Grand potential of free fermions on the hyperoctagon lattice at T = 1

The infinite hyperoctagon lattice has sites A, B, C and D in each cell (r₁,r₂,r₃). The bonds are A–B, A–C(1,0,0), A–D(0,0,−1), B–C, B–D, C–D(0,1,0) and their translates, where a bare letter means cell 0. Spinless fermions hop with the one-particle matrix h, whose elements are −1 on every bond, with site energies 2 on A and 0 on B, C, D measured from the chemical potential. With Boltzmann's constant 1, bound W = 1/4 − T ln 2 − Ω, where Ω is the grand potential per site.

Bounds are rounded outwards (lower ones down, upper ones up), and the gaps between them come from the printed numbers.

Over h's eigenvalues ε, Ω = ⟨ε⟩/2 − T⟨ln 2cosh(ε/2T)⟩. So W is the mean of g(x) = ln cosh((1/2)√x) over the spectrum of x = h². As a sum of T ln(1 + x/ν²) over Matsubara frequencies ν, g has derivatives of alternating sign. The absolute entries of h map the site weights (2, 1, 1, 1) to (7, 4, 4, 4), at most 4 times as much, so x ≤ 16.

Summing the squares in a row of hᵏ gives the diagonal of h²ᵏ.
At A, h²: 2² + 3×1² = 7; h⁴: 7² + 3×2² + 6×1² = 67; h⁶: 20² + 3×9² + 6×2² + 12×1² = 679; h⁸: 67² + 3×24² + 6×11² + 6×4² + 6×2² + 24×1² = 7087.
At B, C and D, h²: 3×1² = 3; h⁴: 3² + 2² + 6×1² = 19; h⁶: 9² + 2×5² + 5×2² + 12×1² = 163; h⁸: 24² + 19² + 4×11² + 2×7² + 2×4² + 10×2² + 24×1² = 1615.

For k = 0, 1, …, the moments mₖ = ⟨xᵏ⟩ begin 1, 4, 31, 292, 2983, 31804, 348703, 3906298. The means of (16 − x)xᵏ begin 12, 33, 204, 1689, 15924, 160161.

A Gauss, Radau or Lobatto rule replaces the spectrum by a few weighted nodes with the same moments up to order K, fixing none, one or both ends of x's range as nodes. The others are the roots of a polynomial that is orthogonal under the weight which vanishes at those ends. The rule integrates a Hermite interpolant of g, whose remainder has one sign, so rules with a node at 0 give lower bounds and the others upper bounds.
K = 1: Lobatto gives (3/4) g(0) + (1/4) g(16), so W ≥ 0.331.
   Gauss gives g(4), so W ≤ 0.434.
K = 2: Radau gives (15/31) g(0) + (16/31) g(31/4), so W ≥ 0.391.
   Radau gives (48/53) g(11/4) + (5/53) g(16) ≈ 0.2811 + 0.1250, so W ≤ 0.407.
K = 3: Lobatto gives (453/1088) g(0) + 0.5437 g(68/11) + (23/576) g(16) ≈ 0 + 0.3425 + 0.0529, so W ≥ 0.3954.
   Gauss, from the roots of 5x² − 56x + 69, gives 0.6909 g((28 − √439)/5) + 0.3091 g((28 + √439)/5) ≈ 0.1152 + 0.2826, so W ≤ 0.3978.
K = 4: Radau, from the roots of 23x² − 320x + 801, gives (26/89) g(0) + 0.47940 g(3.2732) + 0.228466 g(10.6399) ≈ 0 + 0.17408 + 0.22284, so W ≥ 0.39692.
   Radau, from the roots of 151x² − 1504x + 1569, gives 0.64287 g(1.1840) + 0.34265 g(8.7763) + (78/5387) g(16) ≈ 0.09079 + 0.28731 + 0.01919, so W ≤ 0.39729.
K = 5: Lobatto, from the roots of 1569x² − 20104x + 43975, gives 0.2620 g(0) + 0.47442496 g(2.7986537) + 0.2581172 g(10.01460) + 0.00545675 g(16) ≈ 0 + 0.1496000 + 0.2401806 + 0.0072302, so W ≥ 0.397010.
   Gauss, from the roots of 117x³ − 2020x² + 8467x − 5412, gives 0.51961 g(0.77660) + 0.302967 g(5.34524) + 0.1774225 g(11.14311) ≈ 0.048889 + 0.168844 + 0.179340, so W ≤ 0.397073.
K = 6: Radau, from the roots of 1353x³ − 29034x² + 176863x − 260206, gives 0.2219 g(0) + 0.443811 g(2.16011) + 0.21287 g(7.6295) + 0.121448 g(11.6694) ≈ 0 + 0.110386 + 0.159476 + 0.127179, so W ≥ 0.397041.
   Radau, from the roots of 7681x³ − 120194x² + 432167x − 226262, gives 0.465447 g(0.629245) + 0.3191620 g(4.414554) + 0.212783 g(10.6044) + 0.00260754 g(16) ≈ 0.035689 + 0.150899 + 0.207011 + 0.003455, so W ≤ 0.397054.

Gaps are relative to the last row's midpoint, W ≈ 0.397.
K | W ≥ | W ≤ | gap/W
6 | 0.397041 | 0.397054 | 0.0033%
7 | 0.3970450 | 0.3970475 | 0.00063%
8 | 0.39704644 | 0.39704688 | 0.00011%
9 | 0.397046551 | 0.397046633 | 2.1×10⁻⁵%
These rules and 14 exact moments took 0.4 s. The high-temperature series begins 1/2 − 31/192 + 73/720 − 50711/645120 ≈ 0.3613. At K = 8, knowing only x ≤ 32 gives W ≤ 0.39704709, and having no ceiling W ≤ 0.39704741, which multiply the gap by 1.5 and 2.2.

The derivatives of ½√x tanh(√x/2T) and of √x alternate too. At K = 9, the first gives the energy −0.4075294 ≤ ⟨H − μN⟩ ≤ −0.4075282 per site, hence for the entropy s = (⟨H − μN⟩ − Ω)/T, 0.4326643 ≤ s ≤ 0.4326657. The second gives −0.614 ≤ Ω ≤ −0.591 at T = 0.